Periodic minorants for the fluxonium potential 4φ² − 4 cos φ

A Josephson junction shunted by an inductor, at zero flux, has H = 4n² + V in units of its charging energy, with V = 4φ² − 4 cos φ. Here n = −i d/dφ, and φ runs over the whole line. Bound the two lowest levels, E₀ and E₁.

Bounds, including those on π² and E₁ − E₀, are rounded outwards (lower ones down, upper ones up). Gaps come from the printed numbers.

Replacing the cosine by −4 leaves an oscillator of frequency 8, so E₀ ≥ 0 and E₁ ≥ 8.00. To do better, take a whole number M, put z = cos(φ/M), and keep the first J of the positive terms in φ² = M²[2(1 − z) + (1/3)(1 − z)² + (4/45)(1 − z)³ + …], for |φ| ≤ πM. Neumann cuts at ±πM only lower the levels, so in each parity the lesser of the inner level and the least V outside is a lower bound. With M = 1, V > 35.2 outside, as π² > 9.8, and J = 1 gives V ≥ −12z + 8 inside. The inner problem's lowest even and odd states ψ have the sign of a factor G, so μₜ = ∫zᵗGψ dφ are moments of a positive measure (Handy and Bessis). Write (H − E)Gh(z) = GR, with primes for d/dz. Then ∫GRψ dφ = 0 is their recursion.
For E₀, with G = 1 and μ₀ = 1:
  R = (4z² − 4)h″ + 4zh′ + (−12z + 8 − E)h
  −12μₜ₊₁ + [4(t² + 2) − E]μₜ − 4t(t − 1)μₜ₋₂ = 0
  μ₁ = (8 − E)/12
  μ₂ = (96 − 20E + E²)/144
  μ₃ = (1152 − 576E + 44E² − E³)/1728
At E = 0.5,
  h = z³ + 3z² + 4.9z + 3.4
  h′ = 3z² + 6z + 4.9
  h″ = 6z + 6
  R = −12z⁴ + 7.5z³ + 11.7z² − 8.45z + 1.5
R is positive for −1 < z < 1, with minimum 0.11 at z ≈ 0.330. As h > 0 too, the local energy E + R/h exceeds E, and E₀ > 0.5 (Barta).
For E₁, with G = sin(φ/2) and μ₀ = 1:
  R = (4z² − 4)h″ + (8z + 4)h′ + (−12z + 9 − E)h
  −12μₜ₊₁ + [(4t² + 4t + 9) − E]μₜ + 4tμₜ₋₁ − 4t(t − 1)μₜ₋₂ = 0
  μ₁ = (9 − E)/12
  μ₂ = (201 − 26E + E²)/144
  μ₃ = (6345 − 1155E + 59E² − E³)/1728
At E = 8.9,
  h = z³ + 4z² + 8z + 6.1
  h′ = 3z² + 8z + 8
  h″ = 6z + 8
  R = −12z⁴ + 0.1z³ + 12.4z² − 0.4z + 0.61
R is positive for −1 < z < 1, with minimum 0.61 at z ≈ 0.0161. Also h > 0, so E₁ > 8.9.

The table has the best bounds found for other M and J too, each with an exactly checked h. Diagonalization guides the choice of M, E and the highest moment, and the times leave out the lower orders run first. The gap is from E₀'s lower bound to its best upper bound, which is given below, relative to E₁ − E₀ ≈ 9.48.

M | J | highest moment in either parity | E₀ ≥ | E₁ ≥ | gap | seconds
1 | 1 | 8 | 0.63 | 9.2 | 0.020 | 0.2
1 | 2 | 8 | 0.774 | 9.95 | 0.0047 | 0.1
2 | 1 | 12 | 0.772 | 10.05 | 0.0049 | 0.2
2 | 3 | 16 | 0.81784 | 10.2927 | 3.7×10⁻⁵ | 0.3
3 | 4 | 20 | 0.8181877 | 10.295982 | 2.8×10⁻⁷ | 0.5
4 | 8 | 32 | 0.8181885 | 10.2960130493 | 2.0×10⁻⁷ | 1

For M = 2 and J = 3 the potential is (−64z³ + 72z² − 2112z + 1924)/45. Moments up to z⁴, z⁸, z¹² and z¹⁶ give E₀ ≥ −3.6, 0.719, 0.81769 and 0.81784.

From above, a Gaussian of variance v, and φ times it, have the energies
  1/v + 4v − 4 exp(−0.5v)
  3/v + 12v − 4(1 − v) exp(−0.5v)

oscillator states of each parity | v | E₀ ≤ | E₁ ≤
1 | 0.5 | 0.885 | 10.45
4 | 0.5 | 0.8181930 | 10.296028
12 | 0.5 | 0.8181904 | 10.2960130516
45 | 0.2 | 0.8181904 | 10.2960130521

So the best bounds put the transition energy E₁ − E₀ in [9.47782264, 9.47782456].